Weighted Anderson clusters for a spin-½ Heisenberg strip with three sites, three squares and ten hexagons per cell

Each cell n ∈ ℤ has spins aₙ, bₙ and cₙ of length ½ (ħ = 1), and

H = Σₙ [aₙ·bₙ + aₙ·aₙ₊₁ + bₙ·bₙ₊₁ + bₙ·cₙ₊₁ + cₙ·cₙ₊₁ + cₙ·aₙ₊₂].

Bound the ground-state energy per cell, e, by sharing each coupling among its copies in a finite cluster, equally and then optimally.

Gaps and percentage ranges come from the printed, rounded bounds, and the ranges are rounded outwards (lower ends down, upper ends up).

If the translates of K add up to H, then e is at least K's lowest level. All bounds are verified and rounded outwards. On the consecutive sites b₁, c₁, a₂, b₂, c₂, a₃ (written b₁…a₃), equal shares give

K = a₂·b₂ + a₂·a₃ + b₁·b₂ + b₁·c₂ + c₁·c₂ + c₁·a₃.

The sectors of K begin at −(2 + √13)/2 ≈ −2.803 for total spin 0 (5 multiplets), −2.118 for 1 (9), −0.5 for 2 (5) and 1.5 for 3 (1). So e ≥ −2.803.

On a₁…c₃, equal shares give

K = (1/3) (a₁·b₁ + a₂·b₂ + a₃·b₃) + (1/2) (a₁·a₂ + a₂·a₃ + b₁·b₂ + b₂·b₃ + b₁·c₂ + b₂·c₃ + c₁·c₂ + c₂·c₃) + c₁·a₃.

The sectors of K begin at −2.450 for total spin ½ (42 multiplets), −2.014 for 3/2 (48), −1.243 for 5/2 (27), 0.009 for 7/2 (8) and 1.5 for 9/2 (1). So e ≥ −2.450.

The lowest multiplet has ⟨a₁·b₁⟩ = −0.32, ⟨a₂·b₂⟩ = −0.24 and ⟨a₃·b₃⟩ = −0.22; ⟨a₁·a₂⟩ = −0.59 and ⟨a₂·a₃⟩ = −0.23; ⟨b₁·b₂⟩ = −0.374 and ⟨b₂·b₃⟩ = −0.407; ⟨b₁·c₂⟩ = −0.416 and ⟨b₂·c₃⟩ = −0.385; ⟨c₁·c₂⟩ = −0.25 and ⟨c₂·c₃⟩ = −0.47. To first order, moving part of a positive coupling to a copy with a higher mean raises the level. Optimizing and rounding gives

K = 0.5 a₂·b₂ + 0.5 a₃·b₃ + 0.15 a₁·a₂ + 0.85 a₂·a₃ + 0.5 b₁·b₂ + 0.5 b₂·b₃ + 0.4 b₁·c₂ + 0.6 b₂·c₃ + 0.6 c₁·c₂ + 0.4 c₂·c₃ + c₁·a₃.

The sectors of K begin at −2.353 for total spin ½, −2.275 for 3/2, −1.564 for 5/2, −0.256 for 7/2 and 1.5 for 9/2. So e ≥ −2.353.

Matrix-product states of bond dimension χ give e ≤ −1.682 (χ = 2), −1.896 (χ = 4), −2.009 (χ = 8), −2.025 (χ = 16), −2.031 (χ = 32) and −2.032 (χ = 48). For 12 of the 23 clusters tried, picked by their results, the table has the lower bound with equal shares, that level's total spin, and the bound with optimized shares. A gap is the distance to −2.032 as a fraction of |e| ≈ 2.032.

cluster | spins | states | equal shares | total spin | gap | optimized | gap | time
b₁…a₃ | 6 | 64 | −2.803 | 0 | 38% | −2.803 | 38% | 0.02 s
c₁…c₃ | 7 | 128 | −2.547 | ½ | 25% | −2.547 | 25% | 0.02 s
b₁…c₃ | 8 | 256 | −2.374 | 1 | 17% | −2.367 | 16% | 0.1 s
b₁…a₄ | 9 | 512 | −2.194 | 3/2 | 8.0% | −2.194 | 8.0% | 0.03 s
a₁…a₄ | 10 | 1024 | −2.238 | 1 | 10% | −2.192 | 7.9% | 0.4 s
b₁…b₄ | 10 | 1024 | −2.238 | 1 | 10% | −2.192 | 7.9% | 0.4 s
c₁…c₄ | 10 | 1024 | −2.350 | 0 | 16% | −2.274 | 12% | 0.4 s
b₁…c₄ | 11 | 2048 | −2.248 | ½ | 11% | −2.185 | 7.5% | 0.5 s
b₁…a₅ | 12 | 4096 | −2.230 | 0 | 9.7% | −2.174 | 7.0% | 2 s
a₁…a₅ | 13 | 8192 | −2.213 | ½ | 8.9% | −2.149 | 5.8% | 1 s
b₁…c₅ | 14 | 16384 | −2.173 | 1 | 6.9% | −2.122 | 4.4% | 4 s
c₁…a₆ | 14 | 16384 | −2.173 | 1 | 6.9% | −2.122 | 4.4% | 5 s

So −2.122 ≤ e ≤ −2.032. The lower bound comes from the row c₁…a₆, whose shares are listed below.

On c₁…a₆, the rounded shares below, listed from left to right, prove e ≥ −2.122. At the optimum, some state of the lowest level gives all copies of a term one mean. The means are uncertified.

term | copies' means at equal shares | new shares | common mean at the optimum | trial state
aₙ·bₙ | −0.40, −0.29, −0.28, −0.38 | 0.08, 0.45, 0.34, 0.13 | −0.338 | −0.339
aₙ·aₙ₊₁ | −0.40, −0.33, −0.32, −0.40 | 0.19, 0.36, 0.31, 0.14 | −0.353 | −0.339
bₙ·bₙ₊₁ | −0.37, −0.31, −0.40 | 0.33, 0.47, 0.2 | −0.357 | −0.339
bₙ·cₙ₊₁ | −0.39, −0.36, −0.41 | 0.26, 0.54, 0.2 | −0.361 | −0.339
cₙ·cₙ₊₁ | −0.47, −0.32, −0.31, −0.37 | 0.07, 0.25, 0.43, 0.25 | −0.354 | −0.339
cₙ·aₙ₊₂ | −0.38, −0.37, −0.31, −0.37 | 0.2, 0.22, 0.32, 0.26 | −0.358 | −0.339

The classical energy is −1.5, so fluctuations deepen it by 35.4 to 41.5%. Linear spin-wave theory gives −1.9949, above [−2.122, −2.032].

With coupling J on cₙ·aₙ₊₂, the cluster a₁…c₃ has these rounded best shares. The upper bounds use χ ≤ 16.

J | equal-share bound | shares of aₙ·bₙ | aₙ·aₙ₊₁ | bₙ·bₙ₊₁ | bₙ·cₙ₊₁ | cₙ·cₙ₊₁ | e ≥ | e ≤
0.25 | −2.071 | 0.1, 0.8, 0.1 | 0.4, 0.6 | 0.5, 0.5 | 0.4, 0.6 | 0.5, 0.5 | −2.034 | −1.832
0.5 | −2.170 | 0, 0.7, 0.3 | 0.3, 0.7 | 0.5, 0.5 | 0.4, 0.6 | 0.5, 0.5 | −2.132 | −1.883
1.5 | −2.781 | 0, 0.25, 0.75 | 0, 1 | 0.5, 0.5 | 0.5, 0.5 | 0.75, 0.25 | −2.610 | −2.218
2 | −3.132 | 0, 0.25, 0.75 | 0, 1 | 0.5, 0.5 | 0.5, 0.5 | 0.75, 0.25 | −2.878 | −2.456